Weighted cluster bounds for the Hubbard model on a chain with triangles, pentagons and four sites per cell at n = 5/4

Spin-½ electrons move on an infinite one-dimensional lattice with sites A, B, C and D in each cell. Each cell's bonds, with the far end's cell offset in brackets, are of five types:
  α: A–D
  β: B–D, B–D(1)
  γ: C–D
  δ: A–A(1)
  ζ: B–B(1)
Coordination numbers are 3 for A, 4 for B and D, and 1 for C.

  H = −Σ_bonds t T_ij + Σ_sites U d_i,

with T_ij = Σ_σ (c†_iσ c_jσ + h.c.), n_i = n_i↑ + n_i↓ and d_i = n_i↑ n_i↓. Here t = 1 and U = 10. There are n = 5/4 electrons per site, or 5 per cell, and e is the ground-state energy per site. How well do clusters of 2 to 7 sites, and stars, bound e from below?

Bounds are rounded outwards (lower ones down, upper ones up), and levels are rounded down unless marked “about”. Unless stated otherwise, gaps and percentages come from the printed numbers.

Single bonds. Sharing each site's terms equally among its bonds writes H − μ Σ n_i, with μ = 10, as a sum of two-site operators h.
  α, 1 per cell (1 = A, 2 = D): h = −T_12 + (10/3) d_1 + 2.5 d_2 − (10/3) n_1 − 2.5 n_2. With N = 0 to 4 electrons the lowest levels are 0, −4, −6.8594, −41/6 and −35/6.
  β, 2 per cell (1 = B, 2 = D): h = −T_12 + 2.5(d_1 + d_2) − 2.5(n_1 + n_2). The levels are 0, −3.5, −3.75 − 0.25√89 ≥ −6.1085, −6 and −5.
  γ, 1 per cell (1 = C, 2 = D): h = −T_12 + 10 d_1 + 2.5 d_2 − 10 n_1 − 2.5 n_2. The levels are 0, −6.25 − 0.25√241 ≥ −10.1311, −13.2928, −13.5 and −12.5.
  δ, 1 per cell (1 = A, 2 = A): h = −T_12 + (10/3)(d_1 + d_2) − (10/3)(n_1 + n_2). The levels are 0, −13/3, −5 − (1/3)√61 ≥ −7.6035, −23/3 and −20/3.
  ζ, 1 per cell (1 = B, 2 = B): the same h as β.
A cell has ⟨Σ n_i⟩ = 5, so e ≥ [−6.8594 + 2 × (−6.1085) − 13.5 − 7.6667 − 6.1085 + 10 × 5]/4 = 0.9121.

Stars. Give each site its own terms, with μ = 9, and half of each of its bonds. Its neighbours then enter through a single orbital 2, with hopping ½√(Σt²).
  A: Σt² = 3 × 1², so h = −√0.75 T_12 + 10 d_1 − 9 n_1, with lowest level −9.9288 at N = 2.
  B: Σt² = 4 × 1², so h = −T_12 + 10 d_1 − 9 n_1, with lowest level −10.1344 at N = 2.
  C: Σt² = 1², so h = −0.5 T_12 + 10 d_1 − 9 n_1, with lowest level −9.4083 at N = 2.
  D: Σt² = 4 × 1², so h = −T_12 + 10 d_1 − 9 n_1, with lowest level −10.1344 at N = 2.
So e ≥ [−9.9288 − 10.1344 − 9.4083 − 10.1344 + 9 × 5]/4 ≥ 1.3485.

Upper bounds come from trial states. Uncorrelated sites, filled at random so as to minimize just the on-site terms, have energy 2.5. A Hartree–Fock state (local spins up to 0.47, a net spin of 0.04 per site) gives e ≤ 1.8856. Matrix-product states of bond dimension 16, 40 and 100 give e ≤ 1.7862, 1.7643 and 1.7512. A gap is the distance from a lower bound to 1.7512, relative to the energy 2.5 − 1.7512 = 0.7488 gained over the uncorrelated sites.

Anderson's clusters. Averaging a ground state over the lattice's symmetries keeps its energy and gives equivalent terms equal means. So if a cluster operator h has the same total coefficient, for each type of term, as one cell of H − μ Σ n_i, then 4e − 5μ = ⟨h⟩, which is at least the lowest level λ of h over all sectors of particle number and Sᶻ. Each bound has its own best μ, and a cluster's means refer to a mixture of the lowest states of h with the right density. Several clusters (I, II, …) may share h, and then their λ add. In equal sharing, each of them counts once for every symmetric copy that it has per cell. The table gives the lower bound on e when each total is shared equally, and when the shares are optimized. Sites are named by position, so B1 is site B of cell 1.
row | sites | shape | bonds | largest sector | equal weights | optimized | gap | seconds
(a) | B0 B1 D1; A0 C0 D0; A0 D0 A1 | triangle; path; path | 2β 1ζ; 1α 1γ; 1α 1δ | 9 | 1.3651 | 1.4093 | 46% | 0.2
(b) | A0 C0 D0; B0 B1 D1; A0 A1 A2 | path; triangle; path | 1α 1γ; 2β 1ζ; 2δ | 9 | 1.3914 | 1.4155 | 45% | 0.2
(c) | B0 A1 B1 D1; A0 C0 D0 A1 | triangle, one dangling site; path | 1α 2β 1ζ; 1α 1γ 1δ | 36 | 1.4312 | 1.4603 | 39% | 0.2
(d) | B0 B1 C1 D1; A0 A1 D1 A2 | triangle, one dangling site; star | 2β 1γ 1ζ; 1α 2δ | 36 | 1.4257 | 1.4730 | 37% | 0.1
(e) | B0 A1 B1 C1 D1; A0 B0 D0 A1 D1 | triangle, two dangling sites; 5-ring | 1α 2β 1γ 1ζ; 2α 2β 1δ | 100 | 1.3912 | 1.5182 | 31% | 0.4
(f) | B0 A1 B1 C1 D1; A0 A1 C1 D1 A2 | triangle, two dangling sites; tree | 1α 2β 1γ 1ζ; 1α 1γ 2δ | 100 | 1.5192 | 1.5629 | 25% | 0.4
(g) | A0 B0 A1 B1 C1 D1 | triangle, three dangling sites | 1α 2β 1γ 1δ 1ζ | 400 | 1.5642 | 1.5666 | 25% | 0.3
(h) | A0 B0 D0 A1 B1 C1 D1 | triangle, 5-ring, one dangling site | 2α 3β 1γ 1δ 1ζ | 1225 | 1.5229 | 1.5813 | 23% | 2
(i) | A0 B0 A1 B1 C1 D1 A2 | triangle, four dangling sites | 1α 2β 1γ 2δ 1ζ | 1225 | 1.5776 | 1.5932 | 21% | 1
With equal weights (e) and (h) each lose to some smaller cluster. At equal size, optimized (i) beats (h) despite having fewer bonds.

Number the sites as listed, from 1. Row (a) has bonds β 13 23, ζ 12 in I, α 13, γ 23 in II and α 12, δ 13 in III. Its optimized weights, at μ = 8.64, round to
  h on I = −2(T_13 + T_23)/2 − T_12 + 10(d_1 + d_2)/2 + 2.81 d_3 − 8.64(n_1 + n_2)/2 − 2.34 n_3.
  h on II = −0.57 T_13 − T_23 + 1.61 d_1 + 10 d_2 + 6.09 d_3 − 1.19 n_1 − 8.64 n_2 − 5.56 n_3.
  h on III = −0.43 T_12 − T_13 + 5.04 d_1 + 3.35 d_3 + 1.1 d_2 − 4.51 n_1 − 2.94 n_3 − 0.74 n_2.
With 0, 1, 2, … electrons the lowest levels are about 0.00, −5.88, −10.67, −12.371, −12.373, −10.83, −9.15 on I; 0.00, −8.94, −14.75, −16.073, −16.072, −15.17, −13.08 on II; 0.00, −5.03, −8.33, −9.118, −9.117, −8.45, −6.89 on III. The proved minima give e ≥ [−12.3734 − 16.0729 − 9.1185 + 8.64 × 5]/4 = 1.4088. A separate certificate, not shown, has less rounded coefficients, and its own minima over all particle numbers give 1.4093.

Row (f) has bonds α 25, β 15 35, γ 45, ζ 13 in I and α 24, γ 34, δ 12 25 in II. Its optimized weights, at μ = 9.14, round to
  h on I = −0.56 T_25 − 2(T_15 + T_35)/2 − 0.88 T_45 − T_13 + 1.21 d_2 + 10(d_1 + d_3)/2 + 8.58 d_4 + 8.7 d_5 − 1.25 n_2 − 9.14(n_1 + n_3)/2 − 7.83 n_4 − 7.92 n_5.
  h on II = −0.44 T_24 − 0.12 T_34 − (T_12 + T_25)/2 + 3.11(d_1 + d_5)/2 + 5.68 d_2 + 1.42 d_3 + 1.3 d_4 − 2.71(n_1 + n_5)/2 − 5.18 n_2 − 1.31 n_3 − 1.22 n_4.
The levels are about 0.00, −9.12, −16.87, −22.74, −26.35, −27.72, −28.226, −28.229, −27.41, −25.98, −23.79 on I; 0.00, −5.35, −7.31, −8.67, −9.93, −11.07, −11.224, −11.220, −11.05, −10.51, −9.33 on II. The proved minima give e ≥ [−28.2288 − 11.2237 + 9.14 × 5]/4 ≥ 1.5618. A separate certificate with less rounded coefficients gives 1.5629.

Row (g) has bonds α 36, β 26 46, γ 56, δ 13, ζ 24. Its optimized weights, at μ = 9.15, round to
  h = −T_36 − 2(T_26 + T_46)/2 − T_56 − T_13 − T_24 + 3.92 d_1 + 6.08 d_3 + 10(d_2 + d_4)/2 + 10 d_5 + 10 d_6 − 3.58 n_1 − 5.57 n_3 − 9.15(n_2 + n_4)/2 − 9.15 n_5 − 9.15 n_6.
The levels are about 0.00, −10.50, −19.44, −25.82, −31.35, −35.39, −38.93, −39.484, −39.483, −38.80, −37.44, −35.83, −33.20. The proved minimum gives e ≥ [−39.4844 + 9.15 × 5]/4 = 1.5664. A separate certificate with less rounded coefficients gives 1.5666.

Row (i) has bonds α 36, β 26 46, γ 56, δ 13 37, ζ 24. In its certificate, at μ = 8.72, h is the sum over rows of the coefficient times the average of the operators.
operators | equal share | mean at equal shares (uncertified) | optimized coefficient, rounded
d_i on A, total 10:
  d_1, d_7 | 2/3 | 0.30 | 3.37
  d_3 | 1/3 | 0.36 | 6.63
n_i on A, total −8.72:
  n_1, n_7 | 2/3 | 1.30 | −2.74
  n_3 | 1/3 | 1.32 | −5.98
The terms that leave no choice add −T_36 − 2(T_26 + T_46)/2 − T_56 − (T_13 + T_37)/2 − T_24 + 10(d_2 + d_4)/2 + 10 d_5 + 10 d_6 − 8.72(n_2 + n_4)/2 − 8.72 n_5 − 8.72 n_6.
The levels are about 0.00, −10.11, −18.67, −24.99, −30.37, −33.93, −35.69, −36.96, −37.229, −37.227, −36.81, −35.96, −34.40, −32.71, −29.76. The proved minimum gives e ≥ [−37.2287 + 8.72 × 5]/4 ≥ 1.5928. A separate certificate with less rounded coefficients gives 1.5932. Equal weights let ⟨d_3⟩ exceed ⟨d_1⟩ by 0.06, and the optimum brings both to about 0.33.

Reweighting (i) gains 0.0156, or 9.0% of its gap at equal weights. By the unrounded bounds of separate runs, reweighting only d_i gives 5% of that gain and only n_i gives 1%.

The gap 0.1580 of (i) splits among the terms of H by the difference of their uncertified means:
term | coefficient per site | mean in the bound | in the best trial state | part of the gap
T_ij on α bonds | −0.25 | 0.5693 | 0.6971 | −0.0320
T_ij on β bonds | −0.5 | 0.6272 | 0.5168 | 0.0552
T_ij on γ bonds | −0.25 | 0.7689 | 0.7501 | 0.0047
T_ij on δ bonds | −0.25 | 0.9527 | 0.6369 | 0.0790
T_ij on ζ bonds | −0.25 | 0.6577 | 0.4477 | 0.0525
d_i on A | 2.5 | 0.3348 | 0.3087 | −0.0653
d_i on B | 2.5 | 0.3319 | 0.2849 | −0.1175
d_i on C | 2.5 | 0.1207 | 0.1538 | 0.0828
d_i on D | 2.5 | 0.2702 | 0.3096 | 0.0985
These approximate parts add up to 0.1579.

Result: 1.5932 ≤ e ≤ 1.7512, a gap of 21%. The lower bound comes from the separate certificate for row (i). The best mean-field energy found, 1.8856, is too high by 0.1344 to 0.2924.